A four-state model of the C4–C5 spin correlation in 3-aminothiophene, bounded by hand

3-Aminothiophene, C₄H₅NS, is the planar ring S–CH–C(NH₂)–CH–CH, numbered 1 to 5 in that order, with N6 on C3. The ring atoms lie on a circle in the yz plane, with z pointing from its centre to S1 and numbers increasing from +z towards +y, and outside bonds are radial (120° angles within substituents). It has S1–C2 = 1.73, C2–C3 = 1.40, C3–C4 = 1.43, C4–C5 = 1.38, C5–S1 = 1.71, C3–N6 = 1.38, C–H = 1.09 and N–H = 1.01 Å. Take the Coulomb Hamiltonian Ĥ of 8 π electrons (44 more are frozen) in 6 orbitals: π₁² π₂² π₃² π₄² of Hartree–Fock (RHF) in cc-pVDZ, and the 2 virtual π combinations closest to the STO-3G space. A is the C4–C5 spin correlation, the scalar product of the π spins on the two atoms. Atomic orbitals are the valence STO-3G functions, projected on the active orbitals and Löwdin-orthogonalized.

Keep only the RHF determinant Φ and the normalized parts π₃² → π₅² of ĤΦ, π₄ → π₅ of AΦ and π₄² → π₅² of ĤΦ. In that order, rounding defines a finite model. With rows separated by semicolons, the energy above Φ's, in 0.01 Eh, is
H = [0, 7, 0, 6; 7, 65, 1, 3; 0, 1, 34, 3; 6, 3, 3, 66],
and A = −0.2434 + 0.01B, with
B = [0, 10, 9, −2; 10, 23, −6, 2; 9, −6, 9, 5; −2, 2, 5, 17].
Enclose ⟨B⟩ in the lowest eigenvector ψ of H, whose eigenvalue is E₀. Bounds are rounded outwards.

The bounds on s² and 2sΔ, and the second proof's energy U, are rounded up before they are used. Widths and the percentage come from the printed numbers.

Without its first row and column, H has Gershgorin discs that start at 65 − 1 − 3 = 61, 34 − 1 − 3 = 30 and 66 − 3 − 3 = 60. By interlacing, its second eigenvalue is at least β = 30. The discs of B give −21 ≤ B ≤ 41. A trial vector with mean energy U and variance σ² is within an angle of ψ whose sine s obeys s² ≤ σ²/(σ² + (β − U)²). If B has mean b and variance Δ² in it, splitting ψ along and across it gives b − 2sΔ − s²(b + 21) ≤ ⟨B⟩ ≤ b + 2sΔ + s²(41 − b).

Φ itself has U = b = 0, σ² = 7² + 6² = 85 and Δ² = 10² + 9² + 2² = 185. So s² ≤ 85/(85 + 30²) ≈ 0.0863, 2sΔ ≤ 8.00, and ⟨B⟩ lies in [−10, 12].

First-order perturbation theory gives (1, −7/65, 0/34, −6/66), and 20 times that rounds to v = (20, −2, 0, −2). Then v·v = 408, Hv = (−26, 4, −8, −18) and Bv = (−16, 150, 182, −78), so U = −492/408 ≈ −1.20588, σ² = 1080/408 − U² ≈ 1.1929, b = −464/408 ≈ −1.137 and Δ² = 61964/408 − b² ≈ 150.6. So s² ≤ 1.1929/(1.1929 + 31.206²) ≈ 0.00123, 2sΔ ≤ 0.861, and ⟨B⟩ lies in [−2.1, −0.2].

Correcting each entry but the first by its residual over H_ii − U gives (20, −2 − 1.6/66.2, 8/35.2, −2 + 20.4/67.2), and 5 times that rounds to v = (100, −10, 1, −8). Then v·v = 10165, Hv = (−118, 27, 0, 45) and Bv = (−75, 748, 929, −351), so U = −12430/10165 ≈ −1.222823, σ² = 16678/10165 − U² ≈ 0.14543, b = −11243/10165 ≈ −1.106 and Δ² = 1551371/10165 − b² ≈ 151.4. So s² ≤ 0.14543/(0.14543 + 31.223²) ≈ 0.000150, 2sΔ ≤ 0.302, and ⟨B⟩ lies in [−1.42, −0.79].

A second proof needs no gap. If H + λB − L is positive, its mean in ψ gives λ⟨B⟩ ≥ L − E₀ ≥ L − U, with U = −1.2228 from the last v. Each L is just under the lowest eigenvalue of H + λB, found numerically, at the best of 12 round λ of each sign. For λ = 0.02 and L = −1.2483 that matrix is [1.2483, 7.2, 0.18, 5.96; 7.2, 66.7083, 0.88, 3.04; 0.18, 0.88, 35.4283, 3.1; 5.96, 3.04, 3.1, 67.5883]. Eliminating from the last row up, exactly but shown rounded, leaves [0.72274, 6.93193, −0.09336; 6.93193, 66.57157, 0.74057; −0.09336, 0.74057, 35.28612], then [0.72249, 6.93389; 6.93389, 66.55602], and finally 0.72249 − 6.93389²/66.55602 ≈ 0.0001. All pivots are positive, so ⟨B⟩ ≥ (−1.2483 + 1.2228)/0.02 = −1.275.

For λ = −0.02 and L = −1.2045 that matrix is [1.2045, 6.8, −0.18, 6.04; 6.8, 65.7445, 1.12, 2.96; −0.18, 1.12, 35.0245, 2.9; 6.04, 2.96, 2.9, 66.8645]. Eliminating from the last row up, exactly but shown rounded, leaves [0.6589, 6.53262, −0.44196; 6.53262, 65.61346, 0.99162; −0.44196, 0.99162, 34.89872], then [0.6533, 6.54518; 6.54518, 65.58529], and finally 0.6533 − 6.54518²/65.58529 ≈ 0.0001. All pivots are positive, so ⟨B⟩ ≤ (−1.2045 + 1.2228)/(−0.02) = −0.915.

The second proof's interval is 1.8 times narrower than the first proof's best. Together they put ⟨B⟩ in [−1.275, −0.915], and this model's ⟨A⟩ in [−0.25615, −0.25255]. Diagonalization (uncertified) gives E₀ = −1.2249, a second eigenvalue of 33.7 against β = 30, and ⟨B⟩ = −1.095, of whose size the width is 33%. With all ¹A′ states of these orbitals, ⟨A⟩ would be −0.342; the bounds cover neither the truncation nor the rounding.